Three strictly correlated electrons in a dot of 12 squares

In the continuous plane, the density ρ is constant on unit squares, listed with their lowest corners: A (0,0) 0.05, B (1,0) 0.05, C (2,0) 0.1, D (1,1) 0.1, E (2,1) 0.15, F (3,1) 0.2, G (1,2) 0.15, H (2,2) 0.2, J (3,2) 0.3, K (4,2) 0.5, L (5,2) 0.75, M (3,3) 0.45. Pairs at distance d repel with w = 1/d. V is the least mean repulsion of any plan, a joint distribution of the 3 positions with density ρ.

Bounds on V are rounded outwards (lower ones down, upper ones up). Gaps come from the printed numbers.

With ∫rρ = (11.3, 7.1) and ∫r²ρ = 66.90, the mean d² of a pair is at most (66.90 − 178.1/3) ≈ 7.53, which would need a fixed centre of mass. As w is falling and convex in d², V ≥ 1.093.

A plan on cell centres becomes a continuous one, with the same distances, when all particles slide together across their cells. This one gives V ≤ 1.449:
probability | cells | d² | repulsion, rounded
0.05 | AJL | 13, 29, 4 | 0.277 + 0.186 + 0.500 = 0.963
0.05 | BJL | 8, 20, 4 | 0.354 + 0.224 + 0.500 = 1.078
0.1 | CKM | 8, 10, 2 | 0.354 + 0.316 + 0.707 = 1.377
0.1 | DJL | 5, 17, 4 | 0.447 + 0.243 + 0.500 = 1.190
0.15 | EKM | 5, 5, 2 | 0.447 + 0.447 + 0.707 = 1.601
0.2 | FLM | 5, 4, 5 | 0.447 + 0.500 + 0.447 = 1.394
0.1 | GJL | 4, 16, 4 | 0.500 + 0.250 + 0.500 = 1.250
0.05 | GKL | 9, 16, 1 | 0.333 + 0.250 + 1.000 = 1.583
0.2 | HKL | 4, 9, 1 | 0.500 + 0.333 + 1.000 = 1.833

For a lower bound, take any plan and round each coordinate up or down at random, independently and without bias, to a mesh of spacing h. That adds a variance of h²/6 on average, so if w″ ≤ κ the repulsion rises by at most κh²/6 for each pair and axis, or κh² in all. Lowering 1/d to (3c² − d²)/(2c³) for d < c makes κ = 2/c³. Whatever the plan, each cell's weight goes equally to its corners, giving node occupations m. So for any potential u on the nodes, the rounded plan costs at least the mesh bound, Σmu + min(repulsion − Σu), minimized over all their configurations. For h = 1 and c = 2.4, with an optimal u rounded:
y = 0, x = 0, 1, 2, 3: m = 0.0125, 0.025, 0.0375, 0.025; u = 0, 0.089, 0.18, 0.257
y = 1, x = 0, 1, 2, 3, 4: m = 0.0125, 0.05, 0.1, 0.1125, 0.05; u = 0.043, 0.153, 0.303, 0.448, 0.499
y = 2, x = 1, 2, 3, 4, 5, 6: m = 0.0625, 0.15, 0.2125, 0.25, 0.3125, 0.1875; u = 0.199, 0.402, 0.606, 0.698, 0.605, 0.401
y = 3, x = 1, 2, 3, 4, 5, 6: m = 0.0375, 0.0875, 0.2375, 0.3125, 0.3125, 0.1875; u = 0.19, 0.401, 0.602, 0.686, 0.602, 0.401
y = 4, x = 3, 4: m = 0.1125, 0.1125; u = 0.449, 0.495
Rounded down, Σmu is 1.5385 and the minimum is −0.3723, with particles at (2, 0), (4, 3) and (4, 3).

Finer meshes, with upper bounds from sliding plans across cells of side h (the best of which stands for V in gap/V), give
h | nodes | c | mesh bound | κh², rounded up | V ≥ | V ≤ | gap/V | time
1 | 23 | 2.4 | 1.166 | 0.145 | 1.021 | 1.449 | 33% | 0.02 s
1/2 | 69 | 2 | 1.252 | 0.063 | 1.189 | 1.328 | 11% | 0.07 s
1/3 | 139 | 1.9 | 1.271 | 0.033 | 1.238 | 1.316 | 6.0% | 0.3 s
1/4 | 233 | 1.8 | 1.284 | 0.022 | 1.262 | 1.310 | 3.7% | 2 s
1/6 | 493 | 1.8 | 1.2866 | 0.0096 | 1.2770 | 1.3066 | 2.3% | 16 s

Averages over the finest plan (uncertified):
one electron in | the others' centre | nearest neighbour
A, around (0.5, 0.5) | (4.0, 2.6) | 3.3
B, around (1.5, 0.5) | (4.2, 2.7) | 2.9
C, around (2.5, 0.5) | (4.1, 2.8) | 2.7
D, around (1.5, 1.5) | (4.5, 2.6) | 2.7
E, around (2.5, 1.5) | (4.5, 2.8) | 2.3
F, around (3.5, 1.5) | (4.2, 3.1) | 2.0
G, around (1.5, 2.5) | (4.7, 2.5) | 2.5
H, around (2.5, 2.5) | (5.0, 2.5) | 1.9
J, around (3.5, 2.5) | (3.4, 2.1) | 1.8
K, around (4.5, 2.5) | (3.4, 2.2) | 1.7
L, around (5.5, 2.5) | (3.1, 2.4) | 1.8
M, around (3.5, 3.5) | (4.0, 1.9) | 1.9